Thermal correlation of the spin-½ anisotropic XY ferromagnet in a field on the diamond chain with cross bonds at T = 12

The infinite diamond chain with cross bonds has sites A, B and C in each cell (x). The bonds are A–B, A–B(−1), A–C, A–C(−1), B–C and their translates, where a bare letter means cell 0. Each site has Pauli matrices X, Y, Z, and H is the sum of −2 XᵢXⱼ − YᵢYⱼ over bonds and −2 Zᵢ over sites. Bound ⟨X₁X₂⟩, where spin 1 is on A and spin 2 is on B, in any equilibrium state at temperature T = 12 that has all of H's symmetries.

Bounds are rounded outwards (lower ones down, upper ones up), unless marked "about". Gaps come from the printed numbers.

In equilibrium no local operator a can lower the free energy, which gives the energy–entropy balance ⟨a†[H,a]⟩/T ≥ ⟨a†a⟩ ln(⟨a†a⟩/⟨aa†⟩). The right side is convex, and so at least its tangent (1 + t)⟨a†a⟩ − c⟨aa†⟩ whenever c ≥ eᵗ.

Number the nearby sites 3 = B(−1), 4 = C, 5 = C(−1), 6 = A(1). Then [H, X₁] = 2iZ₁Y₂ + 2iZ₁Y₃ + 2iZ₁Y₄ + 2iZ₁Y₅ − 4iY₁ and [H, Z₁] = 4iY₁X₂ − 2iX₁Y₂ + 4iY₁X₃ − 2iX₁Y₃ + 4iY₁X₄ − 2iX₁Y₄ + 4iY₁X₅ − 2iX₁Y₅, and so on. Symmetry, with complex conjugation, reduces the averages needed below to m₁ = ⟨X₁X₂⟩, m₂ = ⟨Z₁⟩, m₃ = ⟨Y₁Y₂⟩, m₄ = ⟨Z₂⟩, m₅ = ⟨Y₂Y₄⟩, m₆ = ⟨X₂X₄⟩, m₇ = ⟨X₁X₆⟩, m₈ = ⟨Z₁Z₂⟩, m₉ = ⟨Y₁Y₆⟩, m₁₀ = ⟨Y₂Y₃⟩, m₁₁ = ⟨Y₂Y₅⟩, m₁₂ = ⟨X₂X₃⟩, m₁₃ = ⟨X₂X₅⟩ and m₁₄ = ⟨Z₂Z₄⟩. Each inequality is scaled to whole numbers.

For a lower bound:
a = −iY₁ has ⟨a†a⟩ = 1, ⟨aa†⟩ = 1 and ⟨a†[H,a]⟩ = 16m₁ + 4m₂, and with t = 0, c = 1 gives 4m₁ + m₂ ≥ 0.
a = X₁ − iY₁ has ⟨a†a⟩ = 2 + 2m₂, ⟨aa†⟩ = 2 − 2m₂ and ⟨a†[H,a]⟩ = 8 + 16m₁ + 8m₂ + 8m₃, and with t = 1/2, c = 5/3 gives 3 + 4m₁ − 17m₂ + 2m₃ ≥ 0.
Added with weights 17, 1, these make 3 + 72m₁ + 2m₃ ≥ 0. As no m exceeds 1 in size, m₁ ≥ −5/72, about −0.069.

For an upper bound:
a = −iY₂ − X₁Z₂ has ⟨a†a⟩ = 2 + 2m₁, ⟨aa†⟩ = 2 − 2m₁ and ⟨a†[H,a]⟩ = 8 + 24m₁ + 4m₂ + 8m₃ + 4m₄ + 2m₅ + 8m₆ + 8m₇, and with t = 1, c = 11/4 gives 13 − 45m₁ + 2m₂ + 4m₃ + 2m₄ + m₅ + 4m₆ + 4m₇ ≥ 0.
a = −iY₂ − X₁Z₂ − iY₁ − Z₁X₂ has ⟨a†a⟩ = 4 + 4m₁ + 4m₃ − 4m₈, ⟨aa†⟩ = 4 − 4m₁ + 4m₃ + 4m₈ and ⟨a†[H,a]⟩ = 16 + 56m₁ + 36m₃ + 8m₅ + 16m₆ + 8m₇ − 16m₈ + 4m₉ + 4m₁₀ + 4m₁₁ + 8m₁₂ + 8m₁₃, and with t = 1, c = 11/4 gives 13 − 43m₁ + 18m₃ + 2m₅ + 4m₆ + 2m₇ + 53m₈ + m₉ + m₁₀ + m₁₁ + 2m₁₂ + 2m₁₃ ≥ 0.
a = Z₂ + iX₁Y₂ − iY₁X₂ − Z₁ has ⟨a†a⟩ = 4 + 4m₁ + 4m₃ − 4m₈, ⟨aa†⟩ = 4 − 4m₁ − 4m₃ − 4m₈ and ⟨a†[H,a]⟩ = 24 + 64m₁ + 44m₃ + 8m₅ + 16m₆ + 8m₇ − 24m₈ + 4m₉ + 4m₁₀ + 4m₁₁ + 8m₁₂ + 8m₁₃, and with t = 3/2, c = 9/2 gives 30 − 68m₁ − 73m₃ + 2m₅ + 4m₆ + 2m₇ − 30m₈ + m₉ + m₁₀ + m₁₁ + 2m₁₂ + 2m₁₃ ≥ 0.
The positive operator (1 − X₂X₄)(1 − Y₂Y₄) gives 1 − m₅ − m₆ − m₁₄ ≥ 0.
The positive operator (1 − Z₄)(1 − Z₂) gives 1 − 2m₄ + m₁₄ ≥ 0.
Added with weights 30, 1, 2, 30, 30, these make 523 − 1529m₁ + 60m₂ − 8m₃ + 6m₅ + 102m₆ + 126m₇ − 7m₈ + 3m₉ + 3m₁₀ + 3m₁₁ + 6m₁₂ + 6m₁₃ ≥ 0. As no m exceeds 1 in size, m₁ ≤ 853/1529, about 0.558.

Imposing this for every a on k connected sites, at 12 equally spaced t up to ±1.1, with stationarity and positive density matrices on k + 1 sites, is a semidefinite program. Gaps are relative to a 14-site cluster's uncertified 0.19.
k | shapes of k sites | unknown averages | m₁ ≥ | m₁ ≤ | gap | time
1 | 2 | 8 | −0.045 | 1.000 | 550% | 0.2 s
2 | 2 | 37 | 0.045 | 0.404 | 189% | 0.2 s
3 | 4 | 143 | 0.119 | 0.276 | 83% | 5 s

At k = 3, the range is [−0.802, 0.924] without the balance inequalities, [0.116, 0.846] with only the negative t, [0.099, 0.280] with only the positive t, and [0.116, 0.281] with four t up to ±0.9. Leaving out stationarity gives [0.114, 0.281]. At other temperatures, with the t spaced to suit, it is [0.039, 0.048] at T = 48, [0.073, 0.110] at T = 24, [0.147, 0.640] at T = 6 and [0.160, 0.900] at T = 3.